Ising model on the breathing kagome lattice, with J₁, J₂, J₄, W₁, W₂ and h

The infinite breathing kagome lattice has sites (0,0), (2,0), (0,2), repeated with periods (5,0) and (0,5), with metric R² = x² + xy + y². Each site has a spin σ = ±1, and H = Σ J σᵢσⱼ + Σ W σᵢσⱼσₖ − Σ h σᵢ, counting each pair once, with couplings labelled by symmetry class. W₁ acts on every image of the equilateral triangle (0,0), (2,0), (0,2) (1/3 per site). W₂ acts on every image of the equilateral triangle (0,−3), (−3,0), (0,0) (1/3 per site).

class | R² | example | pairs per site
1 | 4 | (0,0) to (2,0) | 1
2 | 9 | (−3,0) to (0,0) | 1
4 | 25 | (0,0) to (5,0) | 2

Bound the ground-state energy per site, E₀, for (J₁, J₂, J₄, W₁, W₂, h) = (10, 2, 5, 5, −3, 5), (10, −1, 3, −3, 2, 1) and (20, 14, 8, 10, −6, 1).

With spatial averages M = ⟨σ⟩, C = ⟨σᵢσⱼ⟩ and T = ⟨σᵢσⱼσₖ⟩, the energy per site is E = J₁C₁ + J₂C₂ + 2J₄C₄ + (1/3)W₁T₁ + (1/3)W₂T₂ − hM. An inequality that holds in every state of a small cluster can be averaged over all the cluster's symmetry images. That makes it a linear constraint on these moments in any configuration, periodic or not. Below, a, b, c, … are the values on a cluster's sites, in order, and brackets give the classes of their pairs. Each step adds a constraint that the last optimum violates, and minimizes E again. The steps were picked from a wider search, with the final certificate known.

For (10, 2, 5, 5, −3, 5), E = −5M + 10C₁ + 2C₂ + 10C₄ + (5/3)T₁ − T₂. Term by term, E ≥ −89/3 at the moments (M, C₁, C₂, C₄, T₁, T₂) = (1, −1, −1, −1, −1, 1).
On the pair a (0,0), b (5,0) [in class 4], L₁ = ⟨(1−a)(1−b)⟩ = 1 − 2M + C₄ ≥ 0. It was −2 at the last optimum; now linear programming gives E ≥ −74/3 at (0, −1, −1, −1, −1, 1).
On the equilateral triangle a (0,0), b (2,0), c (0,2) [all pairs in class 1], ⟨(a+b+c)²⟩ = 3 + 6C₁ ≥ 1, as the sum is odd, so L₂ = 1 + 3C₁ ≥ 0. It was −2; now E ≥ −18 at (0, −1/3, −1, −1, −1, 1).
On (−3,0), (0,0), (2,0) [bc in class 1; ab in 2; ac in 4], (a+b+c)² ≥ 1 gives L₃ = 1 + C₁ + C₂ + C₄ ≥ 0. It was −4/3; now E ≥ −46/3 at (0, −1/3, 1/3, −1, −1, 1).
On (0,0), (2,0), (0,2) [all pairs in class 1; abc in T₁], L₄ = ⟨(1+a)(1+b)(1+c)⟩ = 1 + 3M + 3C₁ + T₁ ≥ 0. It was −1; now E ≥ −41/3 at (0, −1/3, 1/3, −1, 0, 1).
On (0,−3), (−3,0), (0,0), add these lines, whose means follow the arrows:
  a + b + c → 3M
  −(ab + ac + bc) → −3C₂
  −3abc → −3T₂
Over 2³ states the least sum is −3, so L₅ = 1 + M − C₂ − T₂ ≥ 0. It was −1/3; now E ≥ −40/3 at (0, −1/3, 1/3, −1, 0, 2/3).
On a (0,−3), b (−3,0), c (2,0), d (0,2) [cd in 1; ab in 2; bc, da in 4], one of a = b, b ≠ c, c ≠ d, d ≠ a must fail. Their failure rates obey (1 − C₂)/2 + 2(1 + C₄)/2 + (1 + C₁)/2 ≥ 1, or L₆ = 2 + C₁ − C₂ + 2C₄ ≥ 0. It was −2/3; now E ≥ −13 at (1/9, −1/3, 1/9, −7/9, −1/3, 1).
On a (0,−3), b (−3,0), c (0,0), d (2,0), e (0,2), add:
  −(a + b + d + e) → −4M
  cd + ce + de → 3C₁
  ac + bc − ab → C₂
  2(ae + bd) → 4C₄
  cde → T₁
  −abc → −T₂
Over 2⁵ states the least sum is −4, so L₇ = 4 − 4M + 3C₁ + C₂ + 4C₄ + T₁ − T₂ ≥ 0. It was −16/9; now E ≥ −101/9 at (1/9, −1/3, 1/9, −7/9, −1/3, −7/9).
On a (0,0), b (2,0), c (5,0), d (7,0), e (0,5), f (2,5), add:
  −(a + b + c + d) → −4M
  ab + cd + ef → 3C₁
  bc → C₂
  ac + ae + bd + df → 4C₄
Over 2⁶ states the least sum is −4, so L₈ = 4 − 4M + 3C₁ + C₂ + 4C₄ ≥ 0. It was −4/9; now E ≥ −98/9 at (0, −1/3, 1/9, −7/9, 0, 0).
On a (0,0), b (2,0), c (5,0), d (7,0), e (0,2), f (5,2), g (0,7), add:
  −(a + b + c + d) → −4M
  2(ab + cd) + be + cf → 6C₁
  2bc → 2C₂
  2(ac + bd) + eg + fg → 6C₄
  2ad − (ag + dg) → 0, in a further class 6′, with R² = 49
Over 2⁷ states the least sum is −6, so L₉ = 3 − 2M + 3C₁ + C₂ + 3C₄ ≥ 0. It was −2/9; now E ≥ −32/3 at (0, 0, 0, −1, −1, −1).
The certificate is E + 32/3 = (13/32)L₃ + (29/48)L₄ + (3/4)L₆ + (17/16)L₇ + (41/32)L₉ + (1/16)(1 + T₂), in which no term is negative. From above, a search of periodic cells suggests σ = −1 only at (0,0), (2,0), (0,2), (5,2), (2,5), (5,5), with periods (10,0), (0,10) (12-site cell). Per cell 6 of 12, 6 of 12 and 24 of 24 pairs are antiparallel, which matches the optimum, so E₀ = −32/3.
Relative to the ordering energy (a uniformly random configuration’s energy minus this one’s), 32/3, the gap went 178%, 131%, 69%, 44%, 28%, 25%, 22%, 5.2%, 2.1%, 0, and dropping one constraint reopens it to 7.3% (L₄), 6.3% (L₆), 19% (L₇) or 2.1% (L₉). Dropping just L₃ costs nothing. The simpler choice of σ = −1 only where x − y ≡ 0, 7, 8 mod 15 (9-site cell) has moments (1/3, −1/3, −1/3, −1/3, −1, −1), so the certificate's nonzero term is L₆ = 4/3, and it lies (3/4)·(4/3) = 1 above the lower bound.

For (10, −1, 3, −3, 2, 1), E = −M + 10C₁ − C₂ + 6C₄ − T₁ + (2/3)T₂. With L₁ to L₉, E ≥ −29/3 at (−1/9, −1/3, 1/9, −7/9, 1, −1).
On the sites of L₄, L₁₀ = ⟨(1−a)(1−b)(1−c)⟩ = 1 − 3M + 3C₁ − T₁ ≥ 0. It was −2/3; now E ≥ −85/9 at (−1/3, −1/3, 1/9, −7/9, 1, −1).
On the sites of L₁, L₁₁ = ⟨(1+a)(1+b)⟩ = 1 + 2M + C₄ ≥ 0. It was −4/9; now E ≥ −9 at (−1/9, −1/3, 1/9, −7/9, 1/3, −1).
On the sites of L₇, add:
  a + b + d + e → 4M
  cd + ce + de → 3C₁
  ac + bc − ab → C₂
  2(ae + bd) → 4C₄
  −cde → −T₁
  abc → T₂
Over 2⁵ states the least sum is −4, so L₁₂ = 4 + 4M + 3C₁ + C₂ + 4C₄ − T₁ + T₂ ≥ 0. It was −16/9; now E ≥ −391/47 at (11/141, −1/3, 37/141, −33/47, −11/47, −1).
On the sites of L₅, add:
  −(a + b + c) → −3M
  −(ab + ac + bc) → −3C₂
  3abc → 3T₂
Over 2³ states the least sum is −3, so L₁₃ = 1 − M − C₂ + T₂ ≥ 0. It was −16/47; now E ≥ −173/21 at (1/21, −1/3, 5/21, −5/7, −1/7, −5/7).
On a (−5,0), b (−3,0), c (0,0), d (2,0), e (0,2), f (−3,5), g (0,5), add:
  −(c + d + f + g) → −4M
  2ab + cd + ce + de → 5C₁
  2bc − (ef + eg + fg) → −C₂
  2(ac + bd + cg + df) → 8C₄
  2be − 2cf → 0, in a further class 3, with R² = 19
  2ae − 2af → 0, in a further class 5, with R² = 39
  −cde → −T₁
  efg → T₂
Over 2⁷ states the least sum is −8, so L₁₄ = 8 − 4M + 5C₁ − C₂ + 8C₄ − T₁ + T₂ ≥ 0. It was −8/21; now E ≥ −73/9 at (0, −1/3, 1/3, −2/3, 0, −2/3).
The certificate is E + 73/9 = (16/9)L₂ + L₆ + (1/3)L₁₀ + (1/3)L₁₂ + (1/3)L₁₄. Take σ = −1 only where 2x − y ≡ 0, 3, 4, 10, 13, 15, 23, 24, 29 mod 30 (18-site cell). Per cell 12 of 18, 6 of 18 and 30 of 36 pairs are antiparallel, which matches the optimum, so E₀ = −73/9.
Relative to the ordering energy, 73/9, the gap went 19%, 16%, 11%, 2.6%, 1.6%, 0, and dropping one constraint reopens it to 8.2% (L₆), 4.1% (L₁₀), 5.5% (L₁₂) or 1.6% (L₁₄). Dropping just L₂ costs nothing. For general couplings the multipliers are (6J₁ + 3J₂ − 3J₄ + 6W₁ + W₂)/18 on L₂, (−4J₂ − W₁ − W₂ − h)/4 on L₆, (−3J₂ − 3J₄ − 4W₁ − W₂)/12 on L₁₀, (W₂ − 3W₁ − 3h)/24 on L₁₂, (W₂ − J₂ − J₄)/4 on L₁₃ and (6J₂ + 6J₄ + 3W₁ + W₂ + 3h)/24 on L₁₄. Varying h alone, the proof holds for −5/3 ≤ h ≤ 11/3.

For (20, 14, 8, 10, −6, 1), E = −M + 20C₁ + 14C₂ + 16C₄ + (10/3)T₁ − 2T₂. With L₁ to L₁₄, E ≥ −21 at (1/3, −1/3, −1, 1/3, −1, 1).
On (0,−3), (−3,0), (0,0) [all pairs in class 2; abc in T₂], L₁₅ = ⟨(1−a)(1−b)(1−c)⟩ = 1 − 3M + 3C₂ − T₂ ≥ 0. It was −4; now E ≥ −169/9 at (−1/9, 1/9, −1/3, −7/9, −1, 1/3).
On the sites of L₇, add:
  ae + bd → 2C₄
  cde → T₁
  −abc → −T₂
Over 2⁵ states the least sum is −2, so L₁₆ = 2 + 2C₄ + T₁ − T₂ ≥ 0. It was −8/9; now E ≥ −93/5 at (1/15, −1/15, −1/3, −3/5, −1, −1/5).
On a (5,−3), b (0,0), c (2,0), d (5,0), e (7,0), f (0,2), g (5,2), k (0,5), add:
  −(a + c + d + f + g) → −5M
  3dg + cf → 4C₁
  3(ac + ad + cd) + 2fk → 11C₂
  4(af + ag) + bd + ce → 10C₄
  3cg + df − 2(ck + gk) → 0, in class 3
  2fg − 2dk → 0, in a further class 4′, with R² = 25
  bcf + deg → 2T₁
  −acd → −T₂
Over 2⁸ states the least sum is −11, so L₁₇ = 11 − 5M + 4C₁ + 11C₂ + 10C₄ + 2T₁ − T₂ ≥ 0. It was −16/15; now E ≥ −1949/105 at (1/35, −1/7, −9/35, −3/5, −23/35, 1/7).
On a (0,−5), b (2,−5), c (5,−5), d (7,−5), e (0,−3), f (5,−3), g (−3,0), k (0,0), l (2,0), m (5,0), o (−5,2), p (0,2), r (5,2), add:
  −(a + b + c + d) − 3(g + k + l + m) → −16M
  5(ab + cd) + 4kl + 3(ae + be + cf + df) + go + kp + lp + mr → 30C₁
  6bc + 4(ek + fl) + 3(eg + fm + gk + lm) → 26C₂
  6(gl + km) + 5(bg + cm) + 4(ac + bd) + 2(ak + dl) + ep + fp → 36C₄
  bl + ck − (op + pr) → 0, in class 4′
  bp + cp + kr + lo − 2(al + dk) → 0, in class 5
  2ad − (bo + cr) → 0, in class 6′
  3(abe + cdf) → 6T₁
  −3(egk + flm) → −6T₂
Over 2¹³ states the least sum is −36, so L₁₈ = 18 − 8M + 15C₁ + 13C₂ + 18C₄ + 3T₁ − 3T₂ ≥ 0. It was −32/35; now E ≥ −55/3 at (1/3, −1/3, −1/3, −1/3, −1, −1).
The certificate is E + 55/3 = (17/2)L₃ + (11/6)L₄ + (3/4)L₇ + (1/2)L₁₅ + (1/4)L₁₈. Take σ = −1 only where x − y ≡ 0, 7, 8 mod 15 (9-site cell). Per cell 6 of 9, 6 of 9 and 12 of 18 pairs are antiparallel, which matches the optimum, so E₀ = −55/3.
Relative to the ordering energy, 55/3, the gap went 15%, 2.4%, 1.5%, 1.2%, 0, and dropping one constraint reopens it to 9.2% (L₃), 12% (L₄), 3.6% (L₁₅) or 1.2% (L₁₈). Dropping just L₇ costs nothing. For general couplings the multipliers are (13J₁ + 4J₂ − 22J₄ + 17W₂ + 13h)/6 on L₃, (5J₁ + 2J₂ − 14J₄ + 5W₁ + 4W₂ + 2h)/24 on L₄, (2J₁ − 4J₄ + W₁ + 3W₂ + 3h)/4 on L₇, (J₁ + J₂ − 4J₄ + h)/6 on L₁₅, (2J₂ + 3W₁ + 4W₂ + 2h − J₁ − 2J₄)/24 on L₁₇ and (14J₄ − 5J₁ − 2J₂ − 3W₁ − 10W₂ − 8h)/24 on L₁₈. Varying h alone, the proof holds for 1 ≤ h ≤ 7/4.

The searches whose results were kept took 1 s.